Casimir bounds for a Heisenberg magnet on the infinite edge-decorated honeycomb lattice

Site i has spin sᵢ and spin vector Sᵢ (ħ = 1), for which its name also stands. Letters name the sites of a cell, subscripts give the cell's coordinates, and H is the sum of h over all translations. Enclose the ground-state energy per cell, e₀, for
  (a) h = a₀₀·c₀₀ + a₀₀·d₀₀ + a₀₀·f₀₀ + 2b₀₀·c₀₀ + 2b₀₀·d₁₀ + 2b₀₀·f₀₁, with spin 1 on site a; 3/2 on site b; 2 on sites c, d and f
  (b) h = 3a₀₀·c₀₀ + 3a₀₀·d₀₀ + 3a₀₀·f₀₀ + 2b₀₀·c₀₀ + 2b₀₀·d₁₀ + 2b₀₀·f₀₁, with all spins 3/2
  (c) h = a₀₀·c₀₀ + a₀₀·d₀₀ + a₀₀·f₀₀ + b₀₀·c₀₀ + b₀₀·d₁₀ + b₀₀·f₀₁, with all spins 3/2

Bounds are rounded outwards (lower ones down, upper ones up). Percentages come from the rounded numbers as printed.

(a) Giving each term its own lowest eigenvalue, e₀ ≥ −36. Larger blocks can do better, and the addition of angular momenta solves some of them. Translates of a term count as the same term.

If the spins of two groups of sites add up to p ≥ q, the scalar product of their spin vectors is at least −q(p + 1). Allowing stars (a site with some of its neighbours), write h as the sum of the left sides in
  a₀₀·(c₀₀ + d₀₀ + f₀₀) ≥ −1·7 = −7
  2b₀₀·(c₀₀ + d₁₀ + f₀₁) ≥ −2·(3/2)·7 = −21
So e₀ ≥ −28.

For an upper bound, take the state, repeated in every cell, with
  c₀₀ + d₁₀ + f₀₁ (spin 6) and b₀₀ coupled to spin 9/2 up, with scalar product −21/2 and ⟨b₀₀ᶻ⟩ = −27/22, ⟨c₀₀ᶻ⟩ = ⟨d₁₀ᶻ⟩ = ⟨f₀₁ᶻ⟩ = 21/11
  a₀₀ᶻ = −1
In a group of sites at its largest spin p, Sᵢ acts as sᵢ/p times the group's spin, and an inner bond gives sᵢsⱼ. The moments follow from a rule: if spins p and q are coupled to total spin S with Sᶻ = S, the first has the mean z component [S(S+1) + p(p+1) − q(q+1)]/(2S + 2). A bond between separate factors of the state gives ⟨Sᵢᶻ⟩⟨Sⱼᶻ⟩. This gives ⟨h⟩ = (−1)·(21/11) + (−1)·(21/11) + (−1)·(21/11) + 2·(−7/2) + 2·(−7/2) + 2·(−7/2) = −294/11 ≤ −26.7272.

Hence −28 ≤ e₀ ≤ −26.7272, a gap of 4.8% of the trial energy's depth below the spectrum's mean (at 0).

(b) Term by term, e₀ ≥ −225/4.

Allowing stars, write h as the sum of the left sides in
  3a₀₀·(c₀₀ + d₀₀ + f₀₀) ≥ −3·(3/2)·(11/2) = −99/4
  2b₀₀·(c₀₀ + d₁₀ + f₀₁) ≥ −2·(3/2)·(11/2) = −33/2
So e₀ ≥ −165/4 = −41.25.

For an upper bound, take the state, repeated in every cell, with
  c₀₀ + d₀₀ + f₀₀ (spin 9/2) and a₀₀ coupled to spin 3 up, with scalar product −33/4 and ⟨a₀₀ᶻ⟩ = −9/8, ⟨c₀₀ᶻ⟩ = ⟨d₀₀ᶻ⟩ = ⟨f₀₀ᶻ⟩ = 11/8
  b₀₀ᶻ = −3/2
This gives ⟨h⟩ = 3·(−11/4) + 3·(−11/4) + 3·(−11/4) + 2·(−3/2)·(11/8) + 2·(−3/2)·(11/8) + 2·(−3/2)·(11/8) = −297/8 = −37.125.

Hence −41.25 ≤ e₀ ≤ −37.125, a gap of 11% of the trial energy's depth below the spectrum's mean (at 0).

(c) Term by term, e₀ ≥ −45/2.

Allowing stars, write h as the sum of the left sides in
  a₀₀·(c₀₀ + d₀₀ + f₀₀) ≥ −(3/2)·(11/2) = −33/4
  b₀₀·(c₀₀ + d₁₀ + f₀₁) ≥ −33/4
So e₀ ≥ −33/2 = −16.5.

For an upper bound, take the state, repeated in every cell, with
  c₀₀ + d₀₀ + f₀₀ (spin 9/2) and a₀₀ coupled to spin 3 up, with scalar product −33/4 and ⟨a₀₀ᶻ⟩ = −9/8, ⟨c₀₀ᶻ⟩ = ⟨d₀₀ᶻ⟩ = ⟨f₀₀ᶻ⟩ = 11/8
  b₀₀ᶻ = −3/2
This gives ⟨h⟩ = −11/4 − 11/4 − 11/4 + (−3/2)·(11/8) + (−3/2)·(11/8) + (−3/2)·(11/8) = −231/16 = −14.4375.

Hence −16.5 ≤ e₀ ≤ −14.4375, a gap of 14% of the trial energy's depth below the spectrum's mean (at 0).